Hyperradial lower bounds for the N–N–N trimer, with and without a three-body force

Three point particles, N–N–N (N is a nucleon with a spin-averaged force), are at rest in the continuum with no orbital angular momentum, symmetric in their positions. They have ħ²/2m = 20.735, and the model potential
v(r) = 2000 exp(−3r) − 469 exp(−1.5r).
A three-body term W exp(−(ρ/2)²) depends on the hyperradius, ρ² = Σ|rᵢ − R|², where R is the centre of mass. Energies are in MeV and lengths in fm. Bound the ground-state energy E for W = −20, 0 and 5.

Bounds are rounded outwards (lower ones down, upper ones up), with Hall–Post levels rounded down and the K = 0 averages up. Gaps come from the printed numbers.

Pairs. With its coefficients rounded (the levels use them unrounded), an exact identity for the kinetic energy reads 27.65 (p₁₂² + p₁₃² + p₂₃²), with p₁₂ = (p₁ − p₂)/2 and likewise (Hall–Post). The pairs' lowest levels then give E ≥ 3 × (−1.685) = −5.055 for W ≥ 0, and a negative W can be added at its full depth.

The hyperradial bound. At fixed ρ, let U(ρ) be the lowest level of 20.735(ℒ² + 15/4)/ρ² + Σv, where the hyperangular Laplacian ℒ² is K(K + 4) on harmonics of degree K. Replacing that operator by U can only lower H, so E is above the lowest level of −20.735 d²/dρ² + U plus the three-body term. Truncating the harmonics would overestimate U. Instead, the harmonics left out lend their excess kinetic energy to the pairs, a share γ to each. With P the projector on those kept, v becomes the Schur complement [P(v + γ)⁻¹P]⁻¹ − γ, which underestimates U. Any fixed K fails far out. There one cuts a cap around each pair's collisions, with Neumann edges, and solves that pair alone, which holds for all larger ρ too. Below, the average over shapes is an uncertified overestimate of U, and the rest are lower bounds; a dash leaves it to the caps.
ρ | K = 0 average | K ≤ 6 | K ≤ 16 | K ≤ 36 | K ≤ 96 | caps
1.1 | 146.7 | 121.8 | 122.5 | 122.5 | 122.5 | −82.54
1.5 | 27.62 | 6.06 | 7.21 | 7.22 | 7.22 | −82.54
2.1 | −8.61 | −21.75 | −19.41 | −19.40 | −19.40 | −82.54
2.7 | −9.87 | −18.16 | −15.08 | −15.05 | −15.05 | −80.83
4 | −4.10 | −9.03 | −6.05 | −5.82 | −5.82 | −26.52
5 | −1.88 | – | −3.76 | −3.21 | −3.20 | −13.22
7 | −0.34 | – | −2.64 | −1.50 | −1.47 | −4.59
11 | 0.13 | – | – | −1.03 | −0.65 | −1.54
17 | 0.13 | – | – | – | −0.37 | −0.68
32 | 0.06 | – | – | – | – | −0.28
80 | 0.02 | – | – | – | – | −0.19
The well's bottom is at least −19.52, near ρ = 2.1. Concavity in v carries the bounds between grid points, and the radial problem uses a fine step function below them, or below the 15/4 term plus Σ min v where that is higher.

Lower bounds on E, each with its gap to the best upper bound (under Results), relative to that bound's size. Except for Hall–Post, a time covers only that row's new bounds on U, without the radial problem:
method | W = −20 | W = 0 | W = 5 | time
Hall–Post | −25.055 (319%) | −5.055 (38%) | −5.055 (57%) | 0.03 s
caps and min v | −56.6 (847%) | −52.4 (1328%) | −51.5 (1496%) | 6.4 s
K ≤ 6 | −15.51 (159%) | −14.6 (298%) | −14.4 (346%) | 2.1 s
K ≤ 16 | −6.392 (6.9%) | −4.213 (15%) | −3.815 (18%) | 3.1 s
K ≤ 36 | −6.194 (3.6%) | −3.870 (5.5%) | −3.423 (6.1%) | 4.3 s
K ≤ 96 | −6.191 (3.6%) | −3.861 (5.2%) | −3.411 (5.7%) | 11 s
At W = 0 the hyperradial bound passes Hall–Post at K ≤ 16.

Temple's bound is not used, as ⟨H²⟩ was not available in closed form. Upper bounds ⟨H⟩ come from sums of correlated Gaussians, each timed from an already tuned start:
W | Gaussians | ⟨H⟩ | time
−20 | 16 | −5.978 | 1.1 s
−20 | 48 | −5.978 | 13 s
0 | 16 | −3.668 | 1.5 s
0 | 48 | −3.669 | 13 s
5 | 16 | −3.225 | 1.2 s
5 | 48 | −3.226 | 12 s

Results. The deepest pair is in [−0.1637, −0.1636]. For W = −20, −6.191 ≤ E ≤ −5.978 (the trial state's rms ρ is 3.62); a function of ρ alone reaches −2.02. For W = 0, −3.861 ≤ E ≤ −3.669 (the trial state's rms ρ is 4.30); a function of ρ alone reaches −0.83. For W = 5, −3.411 ≤ E ≤ −3.226 (the trial state's rms ρ is 4.52); a function of ρ alone reaches −0.63.